Bounding an observable with 2-RDM conditions: 6 electrons in 5 orbitals of the molecule NBC=S with its N–B–C–S dihedral at 0°

The molecule CH₄BNS (SMILES NBC=S), with its N–B–C–S dihedral at 0°. Bond lengths in Å: B–C 1.57; C–S 1.63. We keep 6 electrons in 5 localized RHF/6-31G orbitals, and freeze the other 32. Filled in the mean field: 1 = σ(B–C), 2 = s(S), 3 = π(C–S). Empty: 4 = π*(C–S), 5 = σ*(B–C).

H = Σ h_pq E_pq + ½ Σ (pq|rs)(E_pq E_rs − δ_qr E_ps), where E_pq = a_p†a_q + b_p†b_q, and a and b annihilate up and down electrons. Our bounds are for this finite model, defined by these rounded integrals, with h_pq = h_qp, (pq|rs) = (qp|rs) = (rs|pq) and all others zero. All energies are in millihartree.
h11 = −2462, h22 = −2388, h33 = −2136, h44 = −2004, h55 = −1404, h12 = 23, h15 = 219, h25 = 4, h34 = −62
(11|11) = 677, (11|22) = 214, (11|33) = 334, (11|44) = 422, (11|55) = 585, (22|22) = 558, (22|33) = 369, (22|44) = 339, (22|55) = 202, (33|33) = 389, (33|44) = 398, (33|55) = 305, (44|44) = 461, (44|55) = 381, (55|55) = 558
(12|12) = 1, (13|13) = 20, (14|14) = 35, (15|15) = 129, (23|23) = 50, (24|24) = 43, (25|25) = 2, (34|34) = 122, (35|35) = 7, (45|45) = 19
(11|12) = −7, (11|15) = −61, (11|25) = 7, (11|34) = 130, (22|12) = 2, (22|15) = −26, (22|25) = −11, (22|34) = −109, (33|12) = −4, (33|15) = −57, (33|25) = −2, (44|12) = −6, (44|15) = −97, (44|25) = −1, (44|34) = 66, (55|12) = −6, (55|15) = −23, (55|25) = 6, (55|34) = 110
(12|15) = 3, (12|25) = −1, (12|34) = −3, (13|14) = 25, (13|23) = 1, (13|24) = −4, (13|35) = −7, (13|45) = −16, (14|23) = 2, (14|24) = −6, (14|35) = −12, (14|45) = −23, (15|34) = −43, (23|24) = −45, (24|35) = 2, (24|45) = 2, (25|34) = 5, (35|45) = 10

We want two-sided bounds on A = m1n4, a charge correlation of σ(B–C) and π*(C–S), in the lowest singlet. Which conditions matter for it? The variational 2-RDM (two-electron reduced density matrix) lower bound, or bootstrap, is a semidefinite program. Its unknowns are the one- and two-body moments (expectation values), and it minimizes ⟨H⟩ under conditions that the true state meets. The moments that it finds, the minimizer, need not be those of any state. They can be taken real, and averaged over spin rotations and the changes of orbitals' signs that leave H unchanged. We start with the sum rules ⟨N⟩ = 6, ⟨E_pq N⟩ = 6⟨E_pq⟩ and ⟨S²⟩ = 0, and with ⟨O†O⟩ ≥ 0 for every O that removes two electrons (the P condition), adds two (Q) or moves one (G). To bound A, we minimize ⟨A⟩ or ⟨−A⟩ instead, with the ceiling ⟨H⟩ ≤ −8862.60, which is just above the energy of CI in the configurations 22200, 22020, 02202, 22110, 12111, 20220, 02220, 02022, 12021, 11220, 12201 and 02112. We build several such CI states with the help of the exact eigenvector, and pick one with a small error. At each step we try further conditions, going on to larger ones, up to a limit, if none gains much. We shortlist them by their results, and from that list keep the cheapest that narrows the range at least half as much as the best. Tables also give the gain in the energy bound.

For orbital 1, say, α1 = a1†a1, β1 = b1†b1, α1′ = 1 − α1, n1 = E11, m1 = 2 − n1, S1 is its spin, and z1, s1 and d1 project on zero, single and double occupation. A configuration lists the number of electrons in each orbital. We compare with a trial state, here the lowest singlet eigenvector, at −8862.671. Its main configurations, with their weights rounded down, are 22200 94.4%, 22020 4.3%, 02202 0.43%, 22110 0.31%, 12111 0.25%, 20220 0.06%. Numbers are computed in floating point unless they are called proved. Proved bounds are rounded outwards. Unproved energies and gains can be off by 1 in their last digit, as we round them so that they add up. Working uses the printed numbers, an expectation value given without working uses the unrounded moments, and a 0 may be a small number rounded.

The trial state has ⟨A⟩ = 0.0063. Adding λA to H, made Hermitian, would change its energy by λ⟨A⟩ − ½χλ² to second order, with χ = 0.024 per hartree. So actual states with a small extra energy g can shift ⟨A⟩ by about √(2χg). P, Q and G bound the energy by −8864.326, which is g = 1.726 below the ceiling, and that suggests a range of ±0.0091. Diagonalizing H + λA for all λ shows that actual singlet states within that g shift it by −0.0055 and +0.0140 at most.

Step 1. The range is 0.0022 to 0.0331, a width of 0.0309. We always look at the end that is further from the trial state's value. Here that is the upper end, the minimizer of ⟨−A⟩. We show a few of the moments, rounded, in units of 10⁻⁴. We mostly pick ones that differ a lot from the trial state's, or that A or a test below depends on.
moment | meaning | trial state | minimizer
z1 | σ(B–C) empty | 52 | 87
m1n4 | holes in σ(B–C) times electrons in π*(C–S) | 63 | 331
n4n5 | electrons in π*(C–S) times electrons in σ*(B–C) | 40 | 302
S1·S4 | spin correlation of σ(B–C) and π*(C–S) | 6 | 16
S1·S5 | spin correlation of σ(B–C) and σ*(B–C) | −12 | −18
E41² | a pair from σ(B–C) to π*(C–S) | −449 | −722
E51² | a pair from σ(B–C) to σ*(B–C) | −1360 | −1699
Against the trial state, the minimizer changes the terms of H that move no electrons by +7.46. Among the others, it saves most on moving a pair from σ(B–C) to σ*(B–C) (−4.37).
With K = n4 + n5 electrons excited, ⟨K(K − 1)⟩/⟨K⟩ would be 1 for double excitations alone. It is 0.99 in the trial state and 1.43 in the minimizer, whose excitations come in larger bunches.

To find the numbered tests, we scan thousands of simple inequalities at the minimizer, and pick a few that it breaks, favouring short ones with a large estimated gain.

(1) The spin of σ(B–C) can't pair fully with π(C–S) and σ*(B–C) at once. They have spin j ≤ 1, and its product with a spin ½ is at least −(j + 1)/2. So S1·(S3 + S5) ≥ −s1.
⟨s1 + S1·S3 + S1·S5⟩ = 30 + (−20) + (−18) = −8, which is impossible. The trial state gives 1.6.

(2) The spin of π*(C–S) can couple to σ(B–C) only while that holds one electron, and S1·S4 is −¾ in a singlet and ¼ in a triplet. So S1·S4 ≤ ¼ s1.
⟨¼ s1 − S1·S4⟩ = ¼(30) − 16 = −8.5, which is impossible. The trial state gives 1.

Erdahl's T2 condition is ⟨O†O + OO†⟩ ≥ 0 for any sum O of products of a creator followed by two annihilators. The three-body terms cancel.
(3) This tests the amplitude for moving a pair from π(C–S) to π*(C–S) with the T2 operators u = E54a4, v = E53a3 and w = E51a1, writing (u,v) for ⟨u†v + vu†⟩.
(u,u) = ⟨½ n5 + d4 − ½ n4n5⟩ = ½(186) + 470 − ½(302) = 412
(v,v) = ⟨1 − m3 − ½ n5 + z3 + ½ m3n5⟩ = 10000 − 968 − ½(186) + 456 + ½(276) = 9533
(w,w) = ⟨1 − m1 − ½ n5 + z1 + ½ m1n5⟩ = 10000 − 205 − ½(186) + 87 + ½(345) = 9961.5
(u,v) = ⟨½ E43²⟩ = ½(−4128) = −2064
(u,w) = ⟨½ E41²⟩ = ½(−722) = −361
(v,w) = ⟨½ E31²⟩ = ½(131) = 65.5
For O = 19u + 4v + w, (O,O) = 361(412) + 16(9533) + 9961.5 + 152(−2064) + 38(−361) + 8(65.5) = −15700.5, which is impossible. The trial state gives 20959.

T1 is like T2, but for products of three annihilators. Braces limit O to some orbitals. Three sets in braces give the orbitals for each of O's three factors. Doublet or quartet limits O to that spin. We can ask that a few orbitals have a positive reduced density matrix, with only the electron numbers and spins that the other orbitals can complete. Its higher moments are new unknowns, shared with any other condition on those orbitals. The Brillouin conditions are ⟨[H, E_pq]⟩ = 0, which holds in any eigenstate.
A condition's cost is its number of Lagrange multipliers: one for an equation or inequality, and r(r + 1)/2 for each spin block with r rows, which makes 1000 for P, Q and G.
To search for good orbitals for a type of condition, we estimate the gains of many choices for the end that we look at, solve with up to three of the most promising, and list the best for that end. Other candidates may just take the orbitals of a numbered test. In all we solve with 17 conditions, and list 9.
condition | cost | energy gain | least ⟨A⟩ | greatest ⟨A⟩ | width
(2) alone | 1 | 0.176 | 0.0022 | 0.0320 | 0.0298
(1) alone | 1 | 0.166 | 0.0022 | 0.0323 | 0.0301
quartet T2 on {3,4} | 3 | 0.000 | 0.0022 | 0.0327 | 0.0305
(3) with any coefficients | 6 | 0.000 | 0.0022 | 0.0299 | 0.0277
Brillouin conditions | 10 | 0.000 | 0.0022 | 0.0331 | 0.0309
T1 on {1}{3,4}{3,4} | 11 | 0.005 | 0.0022 | 0.0285 | 0.0263
density matrix of {1,4} | 15 | 0.176 | 0.0022 | 0.0320 | 0.0298
(1) for every choice of orbitals | 30 | 0.191 | 0.0023 | 0.0315 | 0.0292
T2 on {3,4}†{1}{3,4} | 46 | 0.211 | 0.0023 | 0.0267 | 0.0244
The Brillouin conditions close 0% of the energy gap, and 0% of the range. We keep T1 on {1}{3,4}{3,4}.

Step 2. We look at the upper end, the minimizer of ⟨−A⟩.
moment | meaning | trial state | minimizer
z1 | σ(B–C) empty | 52 | 90
m1n4 | holes in σ(B–C) times electrons in π*(C–S) | 63 | 285
n4n5 | electrons in π*(C–S) times electrons in σ*(B–C) | 40 | 231
S1·S4 | spin correlation of σ(B–C) and π*(C–S) | 6 | 17
E51² | a pair from σ(B–C) to σ*(B–C) | −1360 | −1689
⟨K(K − 1)⟩/⟨K⟩ is 1.31, against 0.99 in the trial state.

(4) W = 3 S1·S3 − 5 S1·S4 vanishes unless σ(B–C) has an unpaired electron. If only orbital 3 has one too, W ≥ −9/4, and if only 4 has, W ≥ −5/4. If both have, W is −½ in the quartet and −3 or 4 in the doublets. So W ≥ −3 s1.
⟨3 s1 + 3 S1·S3 − 5 S1·S4⟩ = 3(35) + 3(−22) − 5(17) = −46, which is impossible. The trial state gives 10.4.

(5) This tests the amplitude for moving an electron from π(C–S) to π*(C–S) with the T1 operators u = a1b4a5, v = a1b3a5 and w = a1a4b5.
(u,u) = ⟨α1β4α5 + α1′β4′α5′⟩ = ⟨½ m1 − ¼ m1n4 − ¼ m1n5 + ¼ n4n5 − ⅓ S1·S4 + ⅓ S1·S5 − ⅓ S4·S5⟩ = 3
(v,v) = ⟨α1β3α5 + α1′β3′α5′⟩ = ⟨½ n5 + ¼ m1m3 − ¼ m1n5 − ¼ m3n5 − ⅓ S1·S3 + ⅓ S1·S5 − ⅓ S3·S5⟩ = 5
(w,w) = ⟨α1α4β5 + α1′α4′β5′⟩ = ⟨½ m1 − ¼ m1n4 − ¼ m1n5 + ¼ n4n5 + ⅓ S1·S4 − ⅓ S1·S5 − ⅓ S4·S5⟩ = 27
(u,v) = ⟨−b4†b3α1′ + b4†b3α5⟩ = ⟨−⅓ E43m1 + ⅓ E43n5 + ⅙ E41E13 + ⅙ E53E45⟩ = −10
(u,w) = ⟨−a4†b5†b4a5⟩ = ⟨⅔ S4·S5⟩ = −14
(v,w) = ⟨−a4†b5†b3a5⟩ = ⟨−⅙ E43n5 − ⅓ E53E45⟩ = 0
For O = 2u + v + w, (O,O) = 4(3) + 5 + 27 + 4(−10) + 4(−14) + 2(0) = −52, which is impossible. The trial state gives 2.7.

We solve with 17 conditions, and list 9.
condition | cost | energy gain | least ⟨A⟩ | greatest ⟨A⟩ | width
(4) alone | 1 | 0.143 | 0.0022 | 0.0280 | 0.0258
(5) alone | 1 | 0.257 | 0.0022 | 0.0267 | 0.0245
(5) with any coefficients | 6 | 0.269 | 0.0023 | 0.0264 | 0.0241
quartet T1 on {1,2,3,4} | 10 | 0.000 | 0.0022 | 0.0285 | 0.0263
Brillouin conditions | 10 | 0.000 | 0.0022 | 0.0285 | 0.0263
density matrix of {1,4} | 15 | 0.171 | 0.0022 | 0.0280 | 0.0258
T2 on {3,4} | 39 | 0.000 | 0.0022 | 0.0283 | 0.0261
quartet T2 on {3,4,5} | 45 | 0.329 | 0.0024 | 0.0234 | 0.0210
(4) for every choice of orbitals | 60 | 0.162 | 0.0022 | 0.0278 | 0.0256
We keep quartet T2 on {3,4,5}.

Step 3. We look at the upper end, the minimizer of ⟨−A⟩. The unit is now 10⁻⁵.
moment | meaning | trial state | minimizer
d5 | σ*(B–C) doubly occupied | 467 | 740
m1n4 | holes in σ(B–C) times electrons in π*(C–S) | 626 | 2338
m1n5 | holes in σ(B–C) times electrons in σ*(B–C) | 2146 | 3263
n4n5 | electrons in π*(C–S) times electrons in σ*(B–C) | 399 | 1970
E51² | a pair from σ(B–C) to σ*(B–C) | −13597 | −16345
⟨K(K − 1)⟩/⟨K⟩ is 1.27, against 0.99 in the trial state.

(6) X = m1 − n5, or 2 less the electrons in σ(B–C) and σ*(B–C), takes integer values, so X² ≥ X.
⟨X⟩ = ⟨m1 − n5⟩ = 1947 − 1737 = 210
⟨X²⟩ = ⟨m1 + n5 + 2 z1 + 2 d5 − 2 m1n5⟩ = 1947 + 1737 + 2(756) + 2(740) − 2(3263) = 150
⟨½X(X − 1)⟩ = ½(150) − ½(210) = −30, which is impossible. The trial state gives 56.

(7) The spin of π(C–S) can couple to σ*(B–C) only while that holds one electron. So S3·S5 ≤ ¼ s5.
⟨¼ s5 − S3·S5⟩ = ¼(257) − 94 = −29.75, which is impossible. The trial state gives 8.5.

T2′ extends T2 by letting each of its two squares add its own single annihilators, on any of the same orbitals, to O.
We solve with 15 conditions, and list 8.
condition | cost | energy gain | least ⟨A⟩ | greatest ⟨A⟩ | width
(6) alone | 1 | 0.023 | 0.0024 | 0.0233 | 0.0209
(6) for every choice of orbitals | 10 | 0.023 | 0.0024 | 0.0233 | 0.0209
Brillouin conditions | 10 | 0.003 | 0.0024 | 0.0234 | 0.0210
(7) for every choice of orbitals | 20 | 0.005 | 0.0024 | 0.0232 | 0.0208
quartet T2 on {1,3,5} | 45 | 0.310 | 0.0027 | 0.0217 | 0.0190
T2′ on {1,2} | 81 | 0.007 | 0.0024 | 0.0233 | 0.0209
density matrix of {1,3,5} | 91 | 0.654 | 0.0030 | 0.0193 | 0.0163
T1 on {1,5}{3,5}{1,4,5} | 101 | 0.849 | 0.0029 | 0.0186 | 0.0157
We keep the density matrix of {1,3,5}.

Step 4. We look at the upper end, the minimizer of ⟨−A⟩. The unit is now 10⁻⁴.
moment | meaning | trial state | minimizer
d5 | σ*(B–C) doubly occupied | 47 | 64
z1 | σ(B–C) empty | 52 | 76
m1n4 | holes in σ(B–C) times electrons in π*(C–S) | 63 | 193
n4n5 | electrons in π*(C–S) times electrons in σ*(B–C) | 40 | 139
E51² | a pair from σ(B–C) to σ*(B–C) | −1360 | −1538
⟨K(K − 1)⟩/⟨K⟩ is 1.17, against 0.99 in the trial state.

(8) This tests the amplitude for moving two electrons from σ(B–C) and π*(C–S) to π(C–S) and σ*(B–C) with the T2 operators u = b5†a3a5, v = b1†a1a4 and w = b5†a1a4.
(u,u) = ⟨α3α5β5′ + α3′α5′β5⟩ = ⟨½ n5 − d5 + ⅔ S3·S5⟩ = ½(156) − 64 + ⅔(2) ≈ 15.3
(v,v) = ⟨α1β1′α4 + α1′β1α4′⟩ = ⟨½ m1 − z1 + ⅔ S1·S4⟩ = ½(182) − 76 + ⅔(4) ≈ 17.7
(w,w) = ⟨α1α4β5′ + α1′α4′β5⟩ = ⟨½ n4 − ¼ m1n4 + ¼ m1n5 − ¼ n4n5 + ⅓ S1·S4 + ⅓ S1·S5 + ⅓ S4·S5⟩ = ½(1013) − ¼(193) + ¼(283) − ¼(139) + ⅓(4) + ⅓(−17) + ⅓(−8) ≈ 487
(u,v) = 0
(u,w) = ⟨a3†a5†a4a1⟩ = ⟨⅙ E31E54 − ⅙ E51E34⟩ = ⅙(291) − ⅙(−273) = 94
(v,w) = ⟨b5†b1α1′ − b5†b1α4⟩ = ⟨½ E51m1 − ⅓ E51n4 − ⅙ E41E54⟩ = ½(−18) − ⅓(136) − ⅙(−49) ≈ −46
For O = 4u − 2v − w, (O,O) = 16(15.3) + 4(17.7) + 487 − 16(0) − 8(94) + 4(−46) ≈ −133, which is impossible. The trial state gives 108.

A triangle inequality says that the probabilities of an occupation pattern on three spin orbitals and of its opposite have a nonnegative sum. The stability condition is ⟨[O†, [H, O]]⟩ ≥ 0 for every combination O of the E_pq, which keeps N and S and so can't lower the energy.
We solve with 17 conditions, and list 10. From a long list like this one we also drop some at random, but never the best of all for that end.
condition | cost | energy gain | least ⟨A⟩ | greatest ⟨A⟩ | width
(8) alone | 1 | 0.039 | 0.0030 | 0.0182 | 0.0152
Brillouin conditions | 10 | 0.003 | 0.0030 | 0.0193 | 0.0163
T1 on {1,2,5} | 37 | 0.000 | 0.0030 | 0.0190 | 0.0160
T1 on {1,5}{1,5}{3,4,5} | 58 | 0.403 | 0.0031 | 0.0144 | 0.0113
T2 on {1,5}†{1,3}{4,5} | 172 | 0.064 | 0.0030 | 0.0182 | 0.0152
T1 on {1,3,4,5} | 220 | 0.453 | 0.0035 | 0.0133 | 0.0098
all triangle inequalities | 240 | 0.000 | 0.0030 | 0.0193 | 0.0163
density matrices of {1,2,3}, {1,2,4} and {1,2,5} | 273 | 0.049 | 0.0030 | 0.0172 | 0.0142
quartet T2 on {1,3,4,5} | 300 | 0.510 | 0.0035 | 0.0114 | 0.0079
stability condition | 325 | 0.000 | 0.0030 | 0.0193 | 0.0163
We keep T1 on {1,5}{1,5}{3,4,5}.

Step 5. We look at the upper end, the minimizer of ⟨−A⟩.
moment | meaning | trial state | minimizer
m1m2 | holes in σ(B–C) times holes in s(S) | 1 | 45
m1n4 | holes in σ(B–C) times electrons in π*(C–S) | 63 | 144
m2n5 | holes in s(S) times electrons in σ*(B–C) | 0 | 46
n4n5 | electrons in π*(C–S) times electrons in σ*(B–C) | 40 | 101
E51E43 | electrons from σ(B–C) to σ*(B–C) and from π(C–S) to π*(C–S) | 797 | 932

(9) This tests the amplitude for moving a pair from σ(B–C) to σ*(B–C) with the T2 operators u = b1†a2a5, v = b2†a1a5 and w = b5†a1a2.
(u,u) = ⟨β1′α2α5 + β1α2′α5′⟩ = ⟨½ m2 − ¼ m1m2 + ¼ m1n5 − ¼ m2n5 + ⅓ S1·S2 + ⅓ S1·S5 + ⅓ S2·S5⟩ = 42
(v,v) = ⟨α1β2′α5 + α1′β2α5′⟩ = ⟨½ m1 − ¼ m1m2 − ¼ m1n5 + ¼ m2n5 + ⅓ S1·S2 + ⅓ S1·S5 + ⅓ S2·S5⟩ = 15
(w,w) = ⟨α1α2β5′ + α1′α2′β5⟩ = ⟨1 − ½ m1 − ½ m2 − ½ n5 + ¼ m1m2 + ¼ m1n5 + ¼ m2n5 + ⅓ S1·S2 + ⅓ S1·S5 + ⅓ S2·S5⟩ = 9916
(u,v) = ⟨−a2†b2†b1a1⟩ = ⟨−½ E21²⟩ = −8
(u,w) = ⟨a5†b5†b1a1⟩ = ⟨½ E51²⟩ = −690
(v,w) = ⟨−a5†b5†b2a2⟩ = ⟨−½ E52²⟩ = −33
For O = 15u + 6v + w, (O,O) = 225(42) + 36(15) + 9916 + 180(−8) + 30(−690) + 12(−33) = −2630, which is impossible. The trial state gives 1321.

We solve with 10 conditions, and list 6.
condition | cost | energy gain | least ⟨A⟩ | greatest ⟨A⟩ | width
(9) alone | 1 | 0.002 | 0.0031 | 0.0131 | 0.0100
(9) with any coefficients | 6 | 0.004 | 0.0031 | 0.0130 | 0.0099
Brillouin conditions | 10 | 0.000 | 0.0032 | 0.0144 | 0.0112
quartet T2 on {1,2,5} | 45 | 0.009 | 0.0031 | 0.0129 | 0.0098
density matrix of {1,2,5} | 91 | 0.063 | 0.0033 | 0.0112 | 0.0079
density matrices of {1,2,4} and {1,2,5} | 182 | 0.070 | 0.0033 | 0.0110 | 0.0077
We keep the density matrix of {1,2,5}.

For comparison, we add whole conditions to P, Q and G in place of ours.
condition | cost | energy gap | width | width with the Brillouin conditions too
all of T1 | 875 | 0.145 | 0.0071 | 0.0071
all of T2′ | 10455 | 0.004 | 0.0043 | 0.0043

For the conditions that we kept, the Lagrange multipliers write A and −A as constants plus terms with nonnegative expectation values (sum-of-squares certificates, too long to print). Rounding them and the trial state, checking in exact arithmetic and rounding the result outwards proves 0.0032 ≤ ⟨A⟩ ≤ 0.0112.